How much charge puts FB¹³⁺'s 1sσ level at −800/9?

An electron in ℝ³ has H = −½Δ − λ(9/r_A + 5/r_B) in atomic units, with A and B fixed 0.15 apart. 1sσ is the lowest level with axial angular momentum 0. We enclose the coupling λ at which its energy is −800/9.

Bounds are rounded outwards (lower ones down, upper ones up), and the denominator ⟨P·WP⟩ is rounded down. Gaps come from the printed bounds.

Put ξ = (r_A+r_B)/0.15, η = (r_B−r_A)/0.15 and ψ = e^(−ξ)P(ξ,η). Times 2r_Ar_B, the equation becomes LP = λWP, with W = 2.1ξ + 0.6η ≥ 1.5 and
LP = −(ξ²−1)(P_ξξ − 2P_ξ) − 2ξ(P_ξ − P) − (1−η²)(P_ηη − P) + 2ηP_η.
L is symmetric for the weight e^(−2ξ), under which ξ and η are independent, with ⟨ξ⟩ = 3/2, ⟨ξ²⟩ = 5/2, ⟨ξ³⟩ = 19/4, ⟨ξ⁴⟩ = 21/2, ⟨η²⟩ = 1/3, ⟨η⁴⟩ = 1/5, ⟨η⁶⟩ = 1/7 and ⟨η⁸⟩ = 1/9.

λ is the lowest eigenvalue of this problem, and Temple's bound needs a floor ρ under the second. The values of 1/λ are the eigenvalues of the attraction relative to −½Δ + 800/9. For one charge Z they are (3/40)Z times 1 (once), 1/2, 1/3, …, from hydrogen's levels at m = 0. By Weyl's inequality, the sum's second is at most A's second plus B's first. So 1/λ₂ ≤ (27/40)(1/2) + (3/8)(1), and ρ = 80/57 will do. Adding the two top ones already gives λ ≥ 20/21.

L acts as
L(1) = 1 + 2ξ − η²,
L(η) = 3η + 2ξη − η³,
L(η²) = −2 + 7η² + 2ξη² − η⁴,
L(ξ) = −2 − ξ + 4ξ² − ξη²,
so P = 12 + ξ + 5η + 3η² has LP = 4 + 23ξ + 15η + 4ξ² + 10ξη + 9η² + 5ξη² − 5η³ − 3η⁴ and WP = 25.2ξ + 7.2η + 2.1ξ² + 11.1ξη + 3η² + 6.3ξη² + 1.8η³.
Then ⟨P·LP⟩/⟨P·WP⟩ ≈ 833.1810/738.1950, the mean, is between 1.12867 and 1.12868, so λ ≤ 1.12868. The residual f = LP − 1.13WP is
4 − 5.476ξ + 6.864η + 1.627ξ² − 2.543ξη + 5.61η² − 2.119ξη² − 7.034η³ − 3η⁴.
Averaged over η, f² is about 32.106 − 70.788ξ + 57.925ξ² − 20.117ξ³ + 2.6471ξ⁴, and its exact coefficients give ⟨f²⟩ ≤ 2.98. The variance is at most ⟨f²/W⟩/⟨P·WP⟩, and W ≥ 1.5 puts that under 2.98/(1.5×738.1950) ≤ 0.00270. Temple's bound, mean − variance/(ρ − mean), is λ ≥ 1.12867 − 0.00270/(80/57 − 1.12868) ≥ 1.1188.

Goerisch's device recovers what W ≥ 1.5 wastes: for any polynomial w, ⟨f²/W⟩ ≤ 2⟨fw⟩ − ⟨Ww²⟩ + ⟨(f−Ww)²⟩/1.5. From 1.99 at w = 0, the best w of degrees (0,1) in ξ and η gives 1.60 (λ ≥ 1.12078), (1,2) gives 1.32 (λ ≥ 1.12216), (1,4) gives 0.955 (λ ≥ 1.12396), (2,6) gives 0.794 (λ ≥ 1.12475) and (4,8) gives 0.754 (λ ≥ 1.12495).

At w = 0, dropping any term but the 12 from 12 + ξ + 5η + 3η² leaves [0.99, 1.16] without 5η, [1.02, 1.14] without 3η² and [1.098, 1.131] without ξ.

Lehmann's method maximizes Temple's bound over all P of given degrees in ξ and η, still with ρ = 80/57. The small w has the same degrees as P, and the large w, which the gap refers to, one more in ξ and two more in η. Each row raises whichever degree turns out to help more.
degrees | λ ≥ (small w) | λ ≥ (large w) | λ ≤ | gap/λ | time
(0,0) | 0.917 | 1.033 | 1.165 | 12% | 3 ms
(0,1) | 1.018 | 1.073 | 1.137 | 5.7% | 3 ms
(0,2) | 1.104 | 1.116 | 1.131 | 1.3% | 7 ms
(1,2) | 1.1228 | 1.1253 | 1.1283 | 0.27% | 10 ms
(1,3) | 1.12639 | 1.12719 | 1.12807 | 0.078% | 20 ms
(2,3) | 1.12760 | 1.12779 | 1.12802 | 0.020% | 50 ms
(2,4) | 1.127821 | 1.127908 | 1.128007 | 0.0088% | 80 ms
(3,4) | 1.127969 | 1.127985 | 1.128003 | 0.0016% | 0.1 s
(4,4) | 1.1279936 | 1.1279975 | 1.1280023 | 0.00043% | 0.2 s

By scaling, charges 9 and 5 at the distance 0.15λ have the energy (−800/9)/λ². By the virial theorem, distance times energy falls as they part, so FB¹³⁺ at 0.15 has 1sσ above (−800/9)/1.127997 ≥ −78.81.